Delsarte–Yudin bounds for 101 particles on the sphere S² with the double-Gaussian potential exp(−4r²) − 0.5 exp(−12r²)

N = 101 classical particles lie on the unit sphere in ℝ³, and r is the chord between two. The energy E sums exp(−4r²) − 0.5 exp(−12r²) over all 5050 pairs, and E₀ is its minimum. Particles may coincide.

Bounds are rounded outwards (lower ones down, upper ones up). Gaps and the slack on the trial come from the printed bounds, and shares of the slack are rounded so that they add up.

Write exp(−4r²) − 0.5 exp(−12r²) as f(t), with t = x·y = 1 − r²/2. The zonal polynomials of S² are P₁ = t, P₂ = (3t² − 1)/2, P₃ = (5t³ − 3t)/2, P₄ = (35t⁴ − 30t² + 3)/8, P₅ = (63t⁵ − 70t³ + 15t)/8, … By the addition theorem, each structure factor S_k = 1 + (2/101) Σ_pairs P_k(t) is a sum of squares. For h = Σ c_k P_k,
E = 5100.5 c₀ − 50.5 h(1) + Σ_pairs (f − h) + 50.5 Σ_(k≥1) c_k S_k,
so E₀ ≥ 5100.5 c₀ − 50.5 h(1) if h ≤ f and c₁, c₂, … ≥ 0. Numerically f = 0.0521 + 0.134 P₁ + 0.164 P₂ + 0.143 P₃ + 0.0926 P₄ + 0.0405 P₅ + 0.00222 P₆ − 0.0186 P₇ − 0.0256 P₈ − 0.0244 P₉ + … The negative P₇ term rules out h = f.

Linear programs find h, and interval arithmetic proves h ≤ f. The dual optimum (uncertified) gives a particle w partners at each contact point t, and its first negative S_k shows the least degree worth trying next.
degree | t (w) with w ≥ 0.01 | f(t) | lower bound | next S_k ≤ −0.002 (k ≤ 30) | seconds
1 | −0.01 (100) | 0.0003 | 1 | S₂ = −49 | 0.05
2 | −1 (25), 0.32 (75) | 1×10⁻⁷, 0.004 | 16 | S₃ = −54 | 0.05
3 | −0.582 (50), 0.561 (50) | 3×10⁻⁶, 0.03 | 75 | S₄ = −37 | 0.05
4 | −1 (11.1), −0.298 (51.2), 0.672 (37.7) | 1×10⁻⁷, 3×10⁻⁵, 0.072 | 138.0 | S₅ = −40 | 0.07
5 | −0.794 (25.7), −0.081 (41.7), 0.662 (29.3), 1 (3.4) | 6×10⁻⁷, 0.0002, 0.067, 0.5 | 184.33 | S₆ = −17 | 0.06
7 | −1 (4), −0.707 (24.6), −0.077 (36.5), 0.616 (30.1), 1 (4.7) | 1×10⁻⁷, 1×10⁻⁶, 0.0002, 0.046, 0.5 | 189.23 | S₉ = −11 | 0.1
9 | −0.941 (7.5), −0.659 (22.4), −0.063 (35.5), 0.619 (29.8), 1 (4.7) | 2×10⁻⁷, 2×10⁻⁶, 0.0002, 0.047, 0.5 | 189.40 | S₁₀ = −12 | 0.07
12 | −1 (1.1), …, −0.231 (20.9), 0.028 (19.2), 0.615 (29.7), 1 (4.8) | 1×10⁻⁷, …, 5×10⁻⁵, 0.0004, 0.046, 0.5 | 189.88 | S₁₈ = −0.039 | 0.09
30 | −0.999 (1), …, −0.224 (12), 0.027 (19.1), 0.615 (29.7), 1 (4.8) | 1×10⁻⁷, …, 6×10⁻⁵, 0.0004, 0.046, 0.5 | 189.88 | – | 0.2

The best of 300 descents puts the particles on 21 sites, to within r = 0.02: 3 sites holding 6, 12 sites holding 5, 5 sites holding 4 and 1 site holding 3. Between sites t runs from −1 to 0.763. Its S_k start 0.0044, 0.020, 0.010, 0.015, 0.036, 0.56, 3.4, 25, 3.2. Its verified energy gives 189.88 ≤ E₀ ≤ 194.13. Random positions average 263.02, so the correlation energy (the amount that the upper bound saves) is 68.89. Relative to the correlation energy, the gap is 280% at degree 1, 259% at 2, 173% at 3, 81% at 4, 14% at 5, 7.1% at 7, 6.9% at 9, 6.2% at 12 and 6.2% at 30.

A short certificate is exactly
h = 0.04199 + 0.1084 P₁ + 0.1311 P₂ + 0.111 P₃ + 0.0694 P₄ + 0.0306 P₅ + 0.0075 P₆,
with h ≤ f proved on 16 subintervals. It has h(1) = 0.49999 against f(1) = 0.5, so E₀ ≥ 188.92. Its slack on the trial is 5.21. From unrounded values, the S_k supply 10.3% of that, including S₂ (2.6%) and S₆ (4.1%). The table shares out the rest, assigning the trial's pairs to the nearest local minimum of f − h.
t | P₁, P₂, P₃, P₄, P₅, P₆ | f | h | pairs | share of slack
−1 | −1, 1, −1, 1, −1, 1 | 1×10⁻⁷ | −0.00001 | 271 | 0.8%
−0.706 | −0.706, 0.248, 0.179, −0.407, 0.374, −0.145 | 1×10⁻⁶ | −0.00008 | 1305 | 4.1%
−0.078 | −0.078, −0.491, 0.116, 0.352, −0.142, −0.273 | 0.00018 | 0.00009 | 1868 | 18.0%
0.616 | 0.616, 0.069, −0.34, −0.418, −0.192, 0.132 | 0.04628 | 0.04624 | 1408 | 66.7%
1 | 1, 1, 1, 1, 1, 1 | 0.50000 | 0.49999 | 198 | 0.1%

The same h gives E₀ ≥ 0.020995N² − 0.249995N for every N.
N | lower | trial's sites × occupancy | upper
99 | 181.02 | 4×6 + 11×5 + 5×4 | 185.56
100 | 184.95 | 3×6 + 13×5 + 4×4 + 1×1 | 189.84
101 | 188.92 | 3×6 + 12×5 + 5×4 + 1×3 | 194.13
102 | 192.93 | 4×6 + 10×5 + 7×4 | 198.48
103 | 196.98 | 9×6 + 7×5 + 2×4 + 2×3 | 202.16

Must particles come close? If all pairs have r ≥ r₀, h ≤ f is only needed there, and degree 30 gives E ≥ 190.21 for r₀ = 0.02, E ≥ 191.87 for r₀ = 0.05 and E ≥ 197.97 for r₀ = 0.1. The last exceeds the upper bound, so every ground state has a pair with r < 0.1.